The monomer–dimer gas on the dice lattice

The infinite dice lattice has sites A, B and C in each cell (r₁,r₂). The bonds are A–B, A–B(−1,0), A–B(0,−1), B–C, B–C(−1,0), B–C(0,−1) and their translates, where a bare letter means cell 0. Dimers cover bonds, no two sharing a site, with activity z = 1. Bound the pressure p = lim (ln Z)/N per site.

Bounds are rounded outwards (lower ones down, upper ones up). Gaps and percentages come from the printed numbers.

By Heilmann–Lieb the matching polynomial's roots are real, with squares x ≤ 4(6 − 1) = 20. So p is the mean of g(x) = ½ ln(1 + x), whose derivatives alternate in sign. By Godsil, ⟨xᵏ⟩ counts closed walks of length 2k on the tree of self-avoiding paths.

From A or C, the paths of 1, 2, … steps number 3, 15, 30, 144, 264, and the closed walks of 2, 4, … steps 3, 3² + 3×5 = 24, 3³ + 2×3×15 + 3×5² + 30 = 222, then 2220 and 23268.
From B, the paths of 1, 2, … steps number 6, 12, 60, 108, 528, and the closed walks of 2, 4, … steps 6, 6² + 6×2 = 48, 6³ + 2×6×12 + 6×2² + 60 = 444, then 4440 and 46536.
With three rings of 4 bonds per cell, the mean first departs from that on the tree of all non-reversing paths at k = 4: 2968 − 8×3/3 = 2960.

For k = 0, 1, …, the moments mₖ = ⟨xᵏ⟩ begin 1, 4, 32, 296, 2960, 31024, 335440, 3707680. The means of (20 − x)xᵏ begin 16, 48, 344, 2960, 28176, 285040.

A Gauss, Radau or Lobatto rule replaces the spectrum by a few weighted nodes with the same moments up to order K, fixing none, one or both ends of x's range as nodes. The others are the roots of a polynomial that is orthogonal under the weight which vanishes at those ends. The rule integrates a Hermite interpolant of g, whose remainder has one sign, so rules with a node at 0 give lower bounds and the others upper bounds.
K = 1: Lobatto gives (4/5) g(0) + (1/5) g(20), so p ≥ 0.304.
   Gauss gives g(4), so p ≤ 0.805.
K = 2: Radau gives (1/2) g(0) + (1/2) g(8), so p ≥ 0.549.
   Radau gives (16/17) g(3) + (1/17) g(20) ≈ 0.652 + 0.090, so p ≤ 0.742.
K = 3: Lobatto gives (20/43) g(0) + 0.5219 g(43/6) + (1/77) g(20) ≈ 0 + 0.5480 + 0.0198, so p ≥ 0.567.
   Gauss, from the roots of 2x² − 21x + 20, gives 0.6491 g((21 − √281)/4) + 0.3509 g((21 + √281)/4) ≈ 0.234 + 0.412, so p ≤ 0.646.
K = 4: Radau, from the roots of 5x² − 74x + 222, gives (43/111) g(0) + 0.3892 g((37 − √259)/5) + 0.22346 g((37 + √259)/5) ≈ 0 + 0.320 + 0.274, so p ≥ 0.594.
   Radau, from the roots of 50x² − 482x + 371, gives 0.6088 g(0.8435) + 0.3872 g(8.796) + (43/10731) g(20) ≈ 0.1862 + 0.4418 + 0.0061, so p ≤ 0.635.
K = 5: Lobatto, from the roots of 53x² − 746x + 2078, gives 0.37709 g(0) + 0.37235 g(3.825) + 0.24979 g(10.25) + (16/20895) g(20) ≈ 0 + 0.293 + 0.302 + 0.001, so p ≥ 0.596.
   Gauss, from the roots of 43x³ − 726x² + 2850x − 896, gives 0.4804 g(0.3439) + 0.3426 g(5.477) + 0.1770 g(11.06) ≈ 0.0710 + 0.3200 + 0.2204, so p ≤ 0.612.
K = 6: Radau, from the roots of 112x³ − 2409x² + 15090x − 25334, gives 0.3517 g(0) + 0.2763 g(2.689) + 0.2439 g(7.308) + 0.1281 g(11.51) ≈ 0 + 0.1803 + 0.2582 + 0.1618, so p ≥ 0.6003.
   Radau, from the roots of 4571x³ − 73722x² + 269670x − 69622, gives 0.4608 g(0.2791) + 0.3400 g(5.056) + 0.1990 g(10.79) + 0.0002395 g(20) ≈ 0.0567 + 0.3062 + 0.2455 + 0.0004, so p ≤ 0.6088.

Gaps are relative to the last row's midpoint, p ≈ 0.602, and some odd K are skipped.
K | p ≥ | p ≤ | gap/p
6 | 0.6003 | 0.6088 | 1.4%
7 | 0.6007 | 0.6036 | 0.48%
8 | 0.6013 | 0.6031 | 0.30%
10 | 0.60151 | 0.60184 | 0.055%
12 | 0.601549 | 0.601610 | 0.010%
14 | 0.601554 | 0.601566 | 0.0020%
These rules and 14 exact moments took 0.8 s. The Mayer series begins 2 − 8 + 148/3 − 370 ≈ −326.7, with growing terms. At K = 8, knowing only x ≤ 40 gives p ≤ 0.6034, and having no ceiling p ≤ 0.6036, which multiply the gap by 1.2 and 1.3.

The covered share of the sites is ρ = ⟨zx/(1 + zx)⟩. Its derivatives in x alternate too, and the rules without the top node are Padé approximants. These are the first few.
ρ ≤ 4z/(1 + 4z) = 0.8000
ρ ≥ 4z/(1 + 8z) ≥ 0.4444
ρ ≤ (8z + 20z²)/(2 + 21z + 20z²) ≤ 0.6512
ρ ≥ (20z + 136z²)/(5 + 74z + 222z²) ≥ 0.5182
ρ ≤ (172z + 1528z² + 896z³)/(43 + 726z + 2850z² + 896z³) ≤ 0.5750
K = 14 gives 0.538015 ≤ ρ ≤ 0.538100. The Bethe approximation, which ignores rings, gives p ≈ 0.60093, and that lies 0.10% of p below the lower bound.